Relaxation rate of a facilitated spin chain with additive rates

In equilibrium the sites of an infinite chain independently hold 0 or 1, with probabilities 1/3 and 2/3. Site i is redrawn at a rate equal to the number of the sets {i − 1, i + 1}, {i − 1, i + 3}, {i + 1, i + 2} and {i + 1, i + 3} that hold only 1's. Bound the generator's gap Δ.

All bounds are rounded outwards (lower ones down, upper ones up). The percentage width comes from the printed bounds.

Minus the generator is H = Σhᵢ, where hᵢ = g(1 − average over site i), and the rate g depends on the context, which is written with a dot for that site. A site with 111 on its right is always mobile, so that string can spread to free any site, and only constants are invariant.

On 2 free sites (in parentheses) between fixed ones, the slowest blocks of H are
0(00,01,10,11)101 (and 1 more with this spectrum): [[2,−2,0,0], [−1,3,0,−2], [0,0,6,−6], [0,−1,−3,4]]/3, characteristic polynomial x(9x³ − 45x² + 58x − 18), eigenvalues 0, 0.458, 1.38, 3.16
0(00,01,10,11)110: [[2,−2,0,0], [−1,5,0,−4], [0,0,4,−4], [0,−2,−2,4]]/3, characteristic polynomial x(9x³ − 45x² + 64x − 24), eigenvalues 0, 0.593, 1.61, 2.80
0(01,10,11)011 (and 2 more with this spectrum): [[2,0,−2], [0,2,−2], [−1,−1,2]]/3, eigenvalues 0, 2/3, 4/3
1(00,01,10,11)101: [[2,−2,0,0], [−1,5,0,−4], [0,0,6,−6], [0,−2,−3,5]]/3, characteristic polynomial x(9x³ − 54x² + 89x − 36), eigenvalues 0, 0.603, 1.89, 3.50
1(01,10,11)100: [[4,0,−4], [0,2,−2], [−2,−1,3]]/3, characteristic polynomial x(9x² − 27x + 16), eigenvalues 0, (9 − √17)/6, (9 + √17)/6

On 3 free sites, the slowest blocks of H are
0(000,001,010,011,100,101,110,111)101: [[2,−2,0,0,0,0,0,0], [−1,3,0,−2,0,0,0,0], [0,0,8,−6,0,0,−2,0], [0,−1,−3,8,0,0,0,−4], [0,0,0,0,2,−2,0,0], [0,0,0,0,−1,5,0,−4], [0,0,−1,0,0,0,7,−6], [0,0,0,−2,0,−2,−3,7]]/3, characteristic polynomial x(81x⁷ − 1134x⁶ + 6192x⁵ − 16974x⁴ + 25013x³ − 19536x² + 7334x − 1008), eigenvalues 0, 0.321, 0.573, 1.21, 1.63, …
0(001,010,011,100,101,110,111)011: [[2,0,−2,0,0,0,0], [0,2,−2,0,0,0,0], [−1,−1,4,0,0,0,−2], [0,0,0,2,0,−2,0], [0,0,0,0,6,0,−6], [0,0,0,−1,0,3,−2], [0,0,−1,0,−3,−1,5]]/3, characteristic polynomial x(3x − 2)(81x⁵ − 594x⁴ + 1503x³ − 1620x² + 716x − 104), eigenvalues 0, 0.290, 0.542, 2/3, 1.38, …
0(010,011,101,110,111)001: [[2,−2,0,0,0], [−1,3,0,0,−2], [0,0,2,0,−2], [0,0,0,2,−2], [0,−1,−1,−1,3]]/3, characteristic polynomial x(3x − 2)(27x³ − 90x² + 87x − 22), eigenvalues 0, 0.395, 2/3, 1.16, 1.78

Upper bounds. A test function Σₓe^(ikx)uₓ gives Δ ≤ f/S, its Dirichlet form over its variance, per site. Below, [w] is 1 where the string w occurs and 0 elsewhere. For u = [000000] at k = 0, f sums probability × rate × |change|² over one direction of each move that contributes: 00000(1→0)101 8/19683 × 1/3 × 1; 00000(1→0)110 8/19683 × 1/3 × 1; 00000(1→0)111 16/19683 × 2/3 × 1. S is the Fourier sum of the covariances at all distances, and both come from unrounded values. The best few distinct bounds from each length of string, with k the best multiple of π/2 or π/3 for each u:
u | mean | covariance at distance 0, 1, … | k | S | f | Δ ≤
[0] | 1/3 | 2/9 | 0 | 2/9 | 32/81 | 16/9
[00] | 1/9 | 8/81, 2/81 | 0 | 4/27 | 8/81 | 2/3
[10] | 2/9 | 14/81, −4/81 | π | 22/81 | 104/243 | 52/33
[000] | 1/27 | 26/729, 8/729, 2/729 | 0 | 46/729 | 8/243 | 12/23
[100] | 2/27 | 50/729, −4/729, −4/729 | π/2 | 58/729 | 64/729 | 32/29
[0000] | 1/81 | 80/6561, 26/6561, 8/6561, 2/6561 | 0 | 152/6561 | 16/2187 | 6/19
[00000] | 1/243 | 242/59049, 80/59049, 26/59049, 8/59049, … | 0 | 158/19683 | 16/6561 | 24/79
[000000] | 1/729 | 0.00137, 0.000455, 80/531441, 26/531441, … | 0 | 1444/531441 | 16/19683 | 108/361
Optimizing u on 2, 3, 7, 9 sites (2, 4, 64, 256 parameters, 0.4 s) gives Δ ≤ 2/3, 0.485, 0.209, 0.189 at k = 0.

Lower bounds. Let εₘ be the least nonzero level of m consecutive terms with the worst fixed boundary. Terms more than 3 apart commute, so their products are ≥ 0, and ‖h‖ ≤ 4. Squaring the block and adding its translates, as Knabe did, then gives Δ ≥ (mεₘ − 3² × 4)/(m − 3), which no length below makes positive. More flexibly, a semidefinite program makes Σᵢⱼhᵢhⱼ/(m − |i − j|) − γΣhᵢ/m + Y⊗1 − 1⊗Y ≥ 0 on the block, where Y acts on the excited states of m − 1 terms, within each class of strings that they connect. Over all translates Y cancels and only distant products are missing, so H² ≥ γH and Δ ≥ γ.
m | largest matrix | εₘ ≥ | that boundary | unknowns in Y | γ | seconds
4 | 16 | 0.2443 | 0…011 | 284 | 0.0161 | 0.2
5 | 32 | 0.2154 | 0…011 | 1244 | 0.108 | 1
6 | 64 | 0.1987 | 0…011 | 5202 | 0.130 | 28
7 | 128 | 0.1879 | 0…011 | – | not run | 0.1
8 | 256 | 0.1807 | 0…011 | – | not run | 0.5

What mattered at m = 5. Each version of that inequality is limited by a worst block state (uncertified), whose products at distance 0, 1, … add up to about the best γ, in units of its energy. With Y = 0 it has 11, 21, 21, 9, 38% of its energy on successive terms, whereas Y forces equal shares.
version | % of its energy in the leading contexts | products by distance | γ
Y = 0 | 1·011: 51, 0·110: 21, 0·101: 13, 0·111: 8, the rest: 7 | 1.147, −0.297, −0.380, −0.703, 0.018 | none
no products beyond distance 3 | 0·111: 53, 0·110: 19, 0·101: 13, 1·001: 7, the rest: 8 | 1.5958, −1.1082, −0.0288, −0.3989 | 0.0598
full | 0·111: 57, 0·110: 19, 0·101: 13, 1·001: 6, the rest: 5 | 1.600, −1.175, −0.022, −0.316, 0.020 | 0.108

So 0.130 ≤ Δ ≤ 0.189, a width of 31% of the upper bound.